The lowest band of an electron near a hard edge in a reversing magnetic field

H = −∂²/∂x² + (−i∂/∂y − A(x))² acts in the continuum half-plane, with ψ = 0 at x = 0. The field B = A′ is −2 for 0 < x < 2, −1 for 2 < x < 2.5 and 1 for x > 2.5, and A(0) = 0. Enclose E, the bottom of the spectrum.

Bounds are rounded outwards (lower ones down, upper ones up), and the least values of G and the parabolas' minima are rounded down. Gaps come from the printed numbers.

Here A = −2x, −x − 2 and x − 7 in turn. For ψ = e^(iky)f(x), the potential for f is (A − k)², with lowest level E(k). The commutator of the two velocities gives H ≥ −B ≥ −1. Keeping some kinetic energy, H ≥ −0.96∂²/∂x² + 0.2B, a potential with steps −0.4, −0.2 and 0.2 whose spectrum starts above 0.170.

From above, take f = −11 + 24x − 4x² on 0.5 < x < 5.5, and 0 elsewhere.
x | ∫f² | ∫f′² | ∫Af² | ∫A²f²
0.5 to 2 | 1359/5 | 312 | −17181/20 | 98613/35
2 to 2.5 | 3859/15 | 56/3 | −26309/24 | 392803/84
2.5 to 5.5 | 5688/5 | 336 | −19872/5 | 502686/35
The best k is ⟨A⟩ ≈ −3.5578, with energy 0.4000 + 13.1137 − 12.6579, so E ≤ 0.856.

At k = −3.7, for any continuous F, expanding ∫(f′ + Ff)² ≥ 0 bounds E(k) by the least of G = F′ − F² + (A + 3.7)².
x | F | G | least
0 to 0.5 | −1 − 2.24x | 10.45 − 19.28x − 1.0176x² | 0.555
0.5 to 1 | −2.48 + 0.72x | 8.2596 − 11.2288x + 3.4816x² | 0.512
1 to 1.5 | −3.04 + 1.28x | 5.7284 − 7.0176x + 2.3616x² | 0.515
1.5 to 2 | −3.04 + 1.28x | 5.7284 − 7.0176x + 2.3616x² | 0.515
2 to 2.5 | −1.76 + 0.64x | 0.4324 − 1.1472x + 0.5904x² | 0.499
2.5 to 3 | −1.26 + 0.44x | 9.7424 − 5.4912x + 0.8064x² | 0.526
3 to 3.5 | −1.74 + 0.6x | 8.4624 − 4.512x + 0.64x² | 0.510
3.5 to 4 | −1.74 + 0.6x | 8.4624 − 4.512x + 0.64x² | 0.510
4 to 4.5 | −1.1 + 0.44x | 10.12 − 5.632x + 0.8064x² | 0.494
above 4.5 | −3.62 + x | −1.2144 + 0.64x | 1.665
So E(−3.7) ≥ 0.494, against an uncertified estimate of 0.743.

Outside −7 ≤ k ≤ 2.5, |A − k| ≥ 2.5 for 0 ≤ x ≤ 2.5. Any zero of A − k then has 2.5 magnetic lengths of uniform field on each side. Cut out with Neumann ends, that oscillator starts above 0.98|B|, and the potential is higher everywhere else, so E(k) ≥ 0.98. In between, E(k) − k² is a minimum of functions linear in k, so it's concave and lies above its chords. Fine step potentials bound E(k) at each node:
k | E(k) ≥ | parabola below E back to the last node (rounded) | its minimum
−7 | 9.642 | – | –
−4 | 0.795 | k² + 8.0510k + 16.9990 | 0.794 at −4.03
−3.7 | 0.743 | k² + 7.5267k + 14.9017 | 0.738 at −3.76
−3.6 | 0.749 | k² + 7.3600k + 14.2850 | 0.742 at −3.68
−3.5 | 0.764 | k² + 7.2500k + 13.8890 | 0.749 at −3.6
−3.1 | 0.877 | k² + 6.8825k + 12.6028 | 0.760 at −3.44
−2.6 | 0.980 | k² + 5.9060k + 9.5756 | 0.855 at −2.95
−2 | 0.999 | k² + 4.6317k + 6.2623 | 0.899 at −2.32
−1 | 0.999 | k² + 3.0000k + 2.9990 | 0.749 at −1.50
0 | 0.999 | k² + 1.0000k + 0.9990 | 0.749 at −0.50
0.6 | 0.999 | k² − 0.6000k + 0.9990 | 0.909 at 0.30
1.2 | 0.999 | k² − 1.8000k + 1.7190 | 0.909 at 0.90
1.8 | 0.999 | k² − 3.0000k + 3.1590 | 0.909 at 1.50
2.5 | 0.999 | k² − 4.3000k + 5.4990 | 0.876 at 2.15
The weakest stretch, −4 to −3.7, gives E ≥ 0.738.

Finite elements at k = −3.705 give E ≤ 0.74351. Adding nodes where the bound is weakest, with each E(k) bounded to five places:
nodes | weakest k | lower | gap/max abs(B) | seconds
2 | −1.80 | −18 | 9.4 | 0.5
4 | −3.64 | −1.7 | 1.2 | 0.8
7 | −1.00 | −0.01 | 0.38 | 1
11 | 0.60 | 0.63 | 0.057 | 2
16 | −3.72 | 0.74318 | 1.7e-4 | 3
17 | −3.71 | 0.74339 | 6.0e-5 | 3
With 17 nodes, the parabolas stay above the unrounded upper bound outside [−3.72, −3.68], so any minimizing k lies there.

At k = −3.705, ⟨x⟩ ≈ 2.91, ⟨(A − k)²⟩ ≈ 0.353 and E″ ≈ 1.1, and the regions hold 0.14495, 0.17451 and 0.68054 of the state (uncertified). The band dips at least 0.256 below the bulk Landau level 1.